Weighted clusters for the spin-1/2 J–Q model on the pendant-spin trellis lattice, J = (1, 1, 1, 1), Q = 5

Spins 1/2 sit on the infinite trellis lattice with one extra site hanging from every site. Its 2D cell has four sites (A1, A2, B1, B2), and A1(1,0) is A1 shifted by (1,0) cells. Each cell's seven bonds form four symmetry classes:
class 1, J₁ = 1: A1–A1(1,0), A2–A2(1,0) (making chains)
class 2, J₂ = 1: A1–A2, A1–A2(1,0) (making chains)
class 3, J₃ = 1: A1–A2(0,1) (making dimers)
class 4, J₄ = 1: A1–B2, A2–B1 (to the pendant sites, making dimers)
H = Σ J Sᵢ·Sⱼ − Q Σ R counts each bond once, with Q = 5 and ħ = 1. Each cell has a term R on the ring A1–A1(1,0)–A2(1,1)–A2(0,1). On a ring 1–2–3–4, R = Π₁₂Π₃₄ + Π₁₄Π₂₃, with the singlet projector Πᵢⱼ = 1/4 − Sᵢ·Sⱼ. Bound the ground-state energy per site, e.

Bounds are rounded outwards (lower ones down, upper ones up), and a tiny safety margin can shift even round values. Unless stated otherwise, gaps and percentages come from the printed numbers.

Let c₁, c₂, c₃, c₄ be the means of ⟨S·S⟩ over each class and r that of ⟨R⟩ over the rings. Then e = 0.5 c₁ + 0.5 c₂ + 0.25 c₃ + 0.5 c₄ − 1.25 r. One bond has S·S = −3/4, 1/4 at total spin 0, 1, with levels −0.75, 0.25. R lies between 0 and 3/2. Term by term, e ≥ −(7/4) × 0.75 − (1/4) × 7.5 = −3.1875.

Any state bounds e from above. These repeat a unit along the given cell vectors, perhaps with commuting or disjoint gates on top, so that interval arithmetic can evaluate them on the infinite lattice.
optimized unit | repeated by | e ≤
eight unentangled spins | (2,0) (1,−1) | −0.9375 + 10⁻⁶
one 16-site cluster | (3,1) (1,−1) | −1.8658
one 16-site cluster joined by one 4-site gate | (3,−1) (1,1) | −1.8968

For Anderson's cluster bound, spread one cell's total couplings, 2 for c₁, 2 for c₂, 1 for c₃, 2 for c₄ and −5 for r, over the matching terms in a cluster, to make an operator W. Averaged over its symmetry copies, ⟨W⟩ = 4e in the ground state, so e ≥ λ/4 for its lowest eigenvalue λ. The weights can be tuned, and other terms added with weights that cancel over equivalent places, since neither changes that average. These are five of 38 clusters tried with tuned weights, each the best trade-off of bound and simplicity in its size range, except III, picked as a weaker contrast:
I, a triangle with five of its ten neighbours: A1, A2, A2(1,0), B2, A1(0,−1), A1(1,−1), A2(−1,0), A2(2,0)
II, A1 with its six neighbours and three further sites: A1, A2(0,1), B2, B1(0,1), A2, A2(1,0), A1(1,0), A1(−1,0), A2(1,1), A2(−1,1)
III, a square with six of its 14 neighbours and two further sites: A1, A1(1,0), A2(1,1), A2(0,1), A1(0,1), A2(1,0), B1(1,0), B2(0,1), A2, A1(1,1), A1(−1,1), A2(2,0)
IV, a triangle with eight of its ten neighbours and two further sites: A1, A2, A2(1,0), A1(1,0), A1(−1,0), A2(−1,0), A2(2,0), A1(0,−1), A1(1,−1), B1, B1(1,0), A1(−1,−1), A1(2,−1)
V, a triangle with eight of its ten neighbours and three further sites: A1, A2, A2(1,0), A1(0,−1), A1(1,−1), A2(1,−1), A1(1,0), A1(−1,0), A2(−1,0), A2(2,0), B1, B1(1,0), A1(−1,−1), A1(2,−1)

The table has certified lower bounds on e, with the number of free weights in brackets. The gap is from a row's best bound to the best trial state's energy, relative to 1.7406, that state's depth below the infinite-temperature energy −0.15625.
cluster | sites | bonds by class | equal weights | tuned weights | added pair terms | added four-site terms | gap | seconds
I | 8 | 4+2+2+1 | −2.5083 | −2.2740 (2) | −2.2740 (3) | −2.2736 (4) | 22% | 0.2
II | 10 | 5+4+3+2 | −2.0487 | −1.9280 (5) | −1.9276 (11) | −1.9271 (65) | 1.7% | 1
III | 12 | 6+8+2+2 | −2.4918 | −2.4388 (2) | −2.4387 (4) | −2.4387 (14) | 31% | 0.6
IV | 13 | 8+6+4+2 | −2.0108 | −1.9184 (8) | −1.9145 (21) | not run | 1.0% | 3
V | 14 | 8+8+4+2 | −2.0099 | −1.9182 (9) | −1.9145 (25) | not run | 1.0% | 5
On IV, tuned weights close 81% of the gap from −2.0108 and added pair terms 3.4%. The 10 sites of II beat the 12 of III by 0.5116.

Number the sites of IV from 1 to 13. Each row's terms share its weight evenly.
for | terms | equal weight | mean in a ground state of that W | tuned weight
c₁ | 1–4, 1–5 | 0.5 | −0.497 | 0
c₁ | 2–3 | 0.25 | −0.138 | 2.8
c₁ | 2–6, 3–7 | 0.5 | −0.253 | 0.1
c₁ | 8–9 | 0.25 | −0.144 | 0.9
c₁ | 8–12, 9–13 | 0.5 | −0.259 | −1.8
c₂ | 1–2, 1–3 | 2/3 | −0.014 | 1.4
c₂ | 2–5, 3–4 | 2/3 | −0.001 | 0.5
c₂ | 4–7, 5–6 | 2/3 | −0.044 | 0.1
c₃ | 2–8, 3–9 | 0.5 | −0.640 | 5.8
c₃ | 6–12, 7–13 | 0.5 | −0.673 | −4.8
c₄ | 2–10, 3–11 | 2 | −0.121 | 2
r | 8–9–3–2 | −5/3 | 1.162 | −0.7
r | 9–13–7–3, 12–8–2–6 | −10/3 | 1.378 | −4.3
Equal weights let r be 1.162 on 8–9–3–2 but 1.378 on the equivalent 9–13–7–3. Tuning gives these two terms the weights −0.70 and −2.2, and both means become 1.281 in a mixture of the tuned W's lowest states. For total Sᶻ = 1/2, 3/2, 5/2, 7/2, 9/2, W's lowest levels are −7.6773, −7.6773, −7.6651, −7.5255, −7.3975, and no other sector goes below the least of them. With these rounded weights, interval Cholesky factorization proves W ≥ −7.6774, so e ≥ −1.9194. The table's −1.9184 comes from a separate certificate, with the weights tuned to seven decimals.

That optimum still tells apart operators that the lattice makes equivalent. Added terms equalize the sets (a) and (b) in turn, each the best of up to four tried, using two of the 13 further free weights.
set | added terms | mean just before its turn | weight
(a) | S·S on 1–10, 1–11 | 0.036 | −0.066
(a) | S·S on 4–11, 5–10 | 0.169 | 0.066
(b) | S·S on 2–11, 3–10 | 0.052 | −0.245
(b) | S·S on 6–10, 7–11 | 0.104 | 0.245
The 13 earlier weights are now 0.014, 1.722, 1.295, −0.211, −0.82, 1.141, 0.723, 0.136, 4.28, −3.28, 2, −2.15, −2.85. With this rounding, W ≥ −7.6631, so e ≥ −1.9158, a gain of 0.0036. With unrounded weights, the two steps bring 36% and 64% of the gain. The table's −1.9145 comes from a separate certificate, with all 21 free weights tuned to seven decimals.

The best lower bound is the table's entry for IV with added pair terms, whose certificate isn't printed. So −1.9145 ≤ e ≤ −1.8968, which is 0.9593 to 0.9770 below the unentangled state's −0.9375. Diagonalizing 16 sites with periods (3,−1) (1,1) gives an uncertified −1.8807, which the upper bound rules out for the infinite lattice.
uncertified mean | optimum of cluster IV | best trial state | difference × coefficient in e
c₁ | −0.1696 | −0.1549 | 0.0074
c₂ | −0.0271 | 0.0000 | 0.0136
c₃ | −0.6752 | −0.6882 | −0.0033
c₄ | −0.0860 | −0.0598 | 0.0131
r | 1.2835 | 1.2939 | −0.0130
The last column adds up to 0.0178, which differs from cluster IV's gap of 0.0177 owing to rounding.

Retuning cluster IV, without added terms, at other values of Q gives these bounds, beside some of its uncertified means:
Q | e ≥ | r
2 | −0.9847 | 1.17
3 | −1.2866 | 1.24
4 | −1.5998 | 1.27
6 | −2.2400 | 1.29
7 | −2.5632 | 1.30
9 | −3.2126 | 1.30
Used as a trial state at another Q, the original ground state has energy e + (−0.25 r)(Q − 5), which can't be below that row's bound. Since e ≤ −1.8968, Q = 9 gives r ≤ (−3.2126 + 1.8968)/(−1) ≤ 1.316 and Q = 3 gives r ≥ (−1.2866 + 1.8968)/0.5 ≥ 1.220.